How many s, p, d, f and g electrons does Th¹⁴⁺ have?

The thorium ion Th¹⁴⁺ has 76 electrons and a fixed nucleus, with H = Σᵢ(−½∇ᵢ² − 90/rᵢ) + W (continuum, nonrelativistic, atomic units), where W sums 1/rᵢⱼ over 2850 pairs. Let n count the electrons with orbital angular momentum l. Bound ⟨n⟩ in an exact ground state, of energy E.

Bounds are rounded outwards (lower ones down, upper ones up). The gap and percentages come from the printed numbers.

The Hartree–Fock determinant [Xe] 4f¹⁴ 5d⁸ ³F gives E ≤ −24305. So for any number t, a lower bound L on H + tn gives, in the ground state, t⟨n⟩ ≥ L − E ≥ L + 24305. Smearing the 76 electrons to Gaussians of width s lowers their repulsion, and their difference from a screening charge (charges q shaped like exp(−r²/a²)) has a positive Coulomb energy. Dropping that square gives Onsager's inequality W ≥ Σᵢu(rᵢ) − D, with u(r) = maxₛ[Σq erf(r/√(a² + s²))/r − 1/(√(2π)s)] and D = ΣΣqq′/√(π(a² + a′²)). That leaves independent electrons, whose lowest levels we add up. At t = 0, (q, a) = (3.6, 0.023), (13.4, 0.081), (32.7, 0.24), (26.2, 0.62) gives D ≤ 8736.88 (the unrounded sum of self-energies near 225, 884, 1777, 442 and cross terms near 646, 551, 172, 1952, 634, 1454). At a few radii, with one term for each Gaussian and the smeared electron's self-energy last, adding the terms as rounded:

r | best s | u(r) | screened charge 90 − ru
0.01 | 0.012 | 149 + 184 + 153 + 48 − 33 = 501 | 85.0
0.03 | 0.017 | 103 + 175 + 153 + 48 − 23 = 456 | 76.3
0.1 | 0.036 | 36.0 + 119.2 + 143.9 + 47.2 − 11.1 = 335.2 | 56.5
0.3 | 0.084 | 12.0 + 44.7 + 98.6 + 43.9 − 4.7 = 194.5 | 31.7
1 | 0.32 | 3.60 + 13.40 + 32.69 + 25.08 − 1.25 = 73.52 | 16.5

Lower bounds on the filled levels of −½∇² − 90/r + u are 1s² −3564.52, 2s² −627.60, 2p⁶ −608.69, 3s² −165.36, 3p⁶ −155.81, 3d¹⁰ −137.56, 4s² −48.74, 4p⁶ −44.28, 4d¹⁰ −35.84, 4f¹⁴ −24.12, 5s² −17.36, 5p⁶ −15.57, 5d⁸ −12.37, so E ≥ −15963.90 − 8736.88 ≥ −24701. That gap, 396 or 1.6% of the upper bound's size, gets divided by t, so t can't be small, while a large t distorts the atom.

The term tn shifts every level of one l by t, so t > 0 bounds the count from below and t < 0 from above. Each time the screening is refitted and the levels are refilled. An l that the determinant leaves empty is only lowered. The table has the best t tried from a round series, and, if that gives information, a smaller and a larger one.

l | t | L | count
s | 100 | −24009 | ≥ 2.9
s | 200 | −23488 | ≥ 4.0
s | 500 | −22288 | ≥ 4.0
s | −20 | −24995 | ≤ 34.5
s | −50 | −25766 | ≤ 29.3
s | −100 | −27742 | ≤ 34.4
p | 70 | −23599 | ≥ 10.0
p | 150 | −22639 | ≥ 11.1
p | 300 | −21681 | ≥ 8.7
p | −20 | −25302 | ≤ 49.9
p | −50 | −26509 | ≤ 44.1
p | −100 | −29212 | ≤ 49.1
d | 70 | −23658 | ≥ 9.2
d | 150 | −22871 | ≥ 9.5
d | 300 | −22779 | ≥ 5.0
d | −20 | −25352 | ≤ 52.4
d | −50 | −26704 | ≤ 48.0
d | −100 | −29456 | ≤ 51.6
f | 3000 | −24388 | ≥ −0.1 (no information)
f | −20 | −25199 | ≤ 44.7
f | −50 | −26223 | ≤ 38.4
f | −100 | −28561 | ≤ 42.6
g | −15 | −24787 | ≤ 32.2
g | −30 | −25052 | ≤ 24.9
g | −70 | −26392 | ≤ 29.9

With the s levels raised by 200, (q, a) = (3.2, 0.022), (13.2, 0.077), (31.3, 0.24), (28, 0.63) gives D ≤ 8411.51 and, per electron, the lower bounds 1s² −3374.38, 2p⁶ −616.89, 2s² −435.54, 3p⁶ −162.24, 3d¹⁰ −144.34, 4p⁶ −47.58, 4d¹⁰ −39.22, 4f¹⁴ −27.77, 5p⁶ −16.71, 5d¹⁰ −13.40, 5f⁴ −9.32, so H + tn ≥ −15076.02 − 8411.51 ≥ −23488. Compared with t = 0, the filling has 2 more in 5d and 4 more in 5f, with 2 fewer in 3s, 2 fewer in 4s and 2 fewer in 5s. Hence the s count is ≥ (−23488 + 24305)/200 ≥ 4.0.

With the p levels lowered by 50, (q, a) = (4.3, 0.025), (18.2, 0.096), (28.5, 0.31), (23.3, 1.6) gives D ≤ 6819.51 and, per electron, the lower bounds 1s² −3599.13, 2p⁶ −694.05, 2s² −663.21, 3p⁶ −240.85, 3s² −200.30, 3d¹⁰ −172.96, 4p⁶ −121.76, 5p⁶ −82.56, 4s² −76.13, 6p⁶ −66.50, 4d¹⁰ −63.75, 7p⁶ −59.03, 8p⁶ −55.50, 9p⁶ −53.74, so H + tn ≥ −19688.58 − 6819.51 ≥ −26509. Compared with t = 0, the filling has 6 more in 6p, 6 more in 7p, 6 more in 8p and 6 more in 9p, with 14 fewer in 4f, 2 fewer in 5s and 8 fewer in 5d. Hence the p count is ≤ (−26509 + 24305)/(−50) ≤ 44.1.

With the f levels lowered by 50, (q, a) = (4.3, 0.025), (16.1, 0.097), (29.7, 0.26), (25.1, 0.92) gives D ≤ 7768.78 and, per electron, the lower bounds 1s² −3585.75, 2s² −646.84, 2p⁶ −628.37, 3s² −181.71, 3p⁶ −172.27, 3d¹⁰ −154.40, 4f¹⁴ −87.61, 5f¹⁴ −64.33, 4s² −61.69, 4p⁶ −57.27, 6f¹² −56.96, so H + tn ≥ −18454.12 − 7768.78 ≥ −26223. Compared with t = 0, the filling has 14 more in 5f and 12 more in 6f, with 10 fewer in 4d, 2 fewer in 5s, 6 fewer in 5p and 8 fewer in 5d. Hence the f count is ≤ (−26223 + 24305)/(−50) ≤ 38.4.

Taking the best rows, and that each count lies between 0 and 76:

l | determinant | certified
s | 2 + 2 + 2 + 2 + 2 | 4.0 to 29.3
p | 6 + 6 + 6 + 6 | 11.1 to 44.1
d | 10 + 10 + 8 | 9.5 to 48.0
f | 14 | 0.0 to 38.4
g | 0 | 0.0 to 24.9

The lower bounds account for 24.6 of the 76 electrons, or 32%. The table shows a positive mean count for s, p and d, and leaves that open for f and g.